The one-dimensional soft-Coulomb model of [He–He–H]⁺

Four electrons on a continuous line repel by w(r) = 1/√(r² + 1), in atomic units. Fixed nuclei of charges 2, 2 and 1 at x = −2.25, −0.25 and 2.25 attract each with v(x) = −2/√((x + 2.25)² + 1) − 2/√((x + 0.25)² + 1) − 1/√((x − 2.25)² + 1). E is the lowest singlet, and E′ the second singlet. Nuclear repulsion is not included.

Bounds, including those on v and orbital energies, are rounded outwards (lower ones down, upper ones up). Gaps come from the printed numbers.

Cutting the line at ±14 with Neumann conditions can only lower E, and v ≥ −0.377 outside. With one, two, three or four electrons out there, their repulsion dropped and the rest bounded as below, the energy is at least −6.628 − 0.377 = −7.005, −5.215 − 2 × 0.377 = −5.969, −2.948 − 3 × 0.377 = −4.079 or −4 × 0.377 = −1.508. So a lower bound for |x| < 14 holds on the whole line, up to −7.005.

At the nuclei, v(−2.25) = −2 − 2/√5 − 1/√21.25 = −3.111, v(−0.25) = −2/√5 − 2 − 1/√7.25 = −3.266 and v(2.25) = −2/√21.25 − 2/√7.25 − 1 = −2.177. Inside the cuts, orbitals 1 to 4 have energies of at least −2.948, −2.392, −1.883, −1.464. Dropping w gives E ≥ −2 × 2.948 − 2 × 2.392 = −10.680.

A preliminary trial state gives E ≤ −7.54. Bazley's inequality w ≥ P[P(w + c)⁻¹P]⁻¹P − c holds for any projection P and shift c > 0. If P keeps the orbital products with energy under the cutoff −7.54 + 6c, all others stay at or above −7.54, and a finite matrix gives the bound. Projected singly, the pairs in the orbitals (1,1,2,2), even or odd under exchange, would trade means for harmonic means:
pair | number | ⟨w⟩ | 1/⟨1/(w + 0.02)⟩ − 0.02
(1,1) even | 1 | 0.719 | 0.645
(1,2) odd | 3 | 0.594 − 0.128 ≈ 0.466 | 0.419
(1,2) even | 1 | 0.594 + 0.128 ≈ 0.722 | 0.643
(2,2) even | 1 | 0.572 | 0.447
First order is about −10.680 + 0.719 + 3 × 0.466 + 0.722 + 0.572 ≈ −7.269. The cutoff −7.42 keeps 97 singlets and gives −7.571. The best trial state's main configurations in the first eight orbitals have these uncertified weights.
orbitals | energy | in that matrix's lowest state | in the best trial state
(1,1,2,2) | −2 × 2.948 − 2 × 2.392 = −10.680 | 0.6427 | 0.6347
(1,1,2,4) | −2 × 2.948 − 2.392 − 1.464 = −9.752 | 0.1477 | 0.1504
(1,1,2,3) | −2 × 2.948 − 2.392 − 1.883 = −10.171 | 0.1148 | 0.1162
(1,2,2,3) | −2.948 − 2 × 2.392 − 1.883 = −9.615 | 0.0626 | 0.0636
(1,1,3,3) | −2 × 2.948 − 2 × 1.883 = −9.662 | 0.0142 | 0.0143
(1,1,3,4) | −2 × 2.948 − 1.883 − 1.464 = −9.243 | 0.0027 | 0.0030
(1,2,3,3) | −2.948 − 2.392 − 2 × 1.883 = −9.106 | 0.0026 | 0.0030
all others | – | 0.0127 | 0.0148

Rayleigh–Ritz with walls at ±14 gives upper bounds, and gaps are relative to w's effect, 3.13.
c | cutoff | Neumann states | lower | upper | gap | time
0.02 | −7.42 | 97 | −7.571 | −7.552 | 0.61% | 0.12 s
0.15 | −6.64 | 234 | −7.5617 | −7.5536 | 0.26% | 0.19 s
0.3 | −5.74 | 574 | −7.5580 | −7.5542 | 0.12% | 0.41 s
0.5 | −4.54 | 1559 | −7.5562 | −7.5545 | 0.054% | 2.0 s
So −7.5562 ≤ E ≤ −7.5545. Removing electrons in turn (the least spin is lowest, by Lieb–Mattis) leaves [He–He–H]²⁺ in [−6.6267, −6.6255], costing 0.9278 to 0.9307, then [He–He–H]³⁺ in [−5.21434, −5.21433], costing 1.41116 to 1.41237, then [He–He–H]⁴⁺ in [−2.94716, −2.94715], costing 2.26717 to 2.26719.

The same method encloses the other state.
state | bound without w (inside the cuts) | main orbitals and weight | lower | upper | minus E
second singlet | −10.171 | (1,1,2,3), 45% | −7.1856 | −7.1816 | [0.3689, 0.3746]

Moving the three nuclei gives:
spacings | nuclear repulsion | that plus E | E′ − E
1, 1.5 | 4w(1) + 2w(1.5) + 2w(2.5) = 4.6806 | [−4.0267, −4.0211] | [0.4888, 0.4998]
1.5, 2 | 4w(1.5) + 2w(2) + 2w(3.5) = 3.6627 | [−4.4474, −4.4428] | [0.4420, 0.4510]
2, 2.5 | 4w(2) + 2w(2.5) + 2w(4.5) = 2.965497 | [−4.5908, −4.5890] | [0.3689, 0.3746]
2.5, 3 | 4w(2.5) + 2w(3) + 2w(5.5) = 2.4758 | [−4.6158, −4.6103] | [0.2717, 0.2834]
3.5, 4 | 4w(3.5) + 2w(4) + 2w(7.5) = 1.8483 | [−4.5610, −4.5558] | [0.1252, 0.1379]
So along this path the total has a local minimum between (2, 2.5) and (3.5, 4).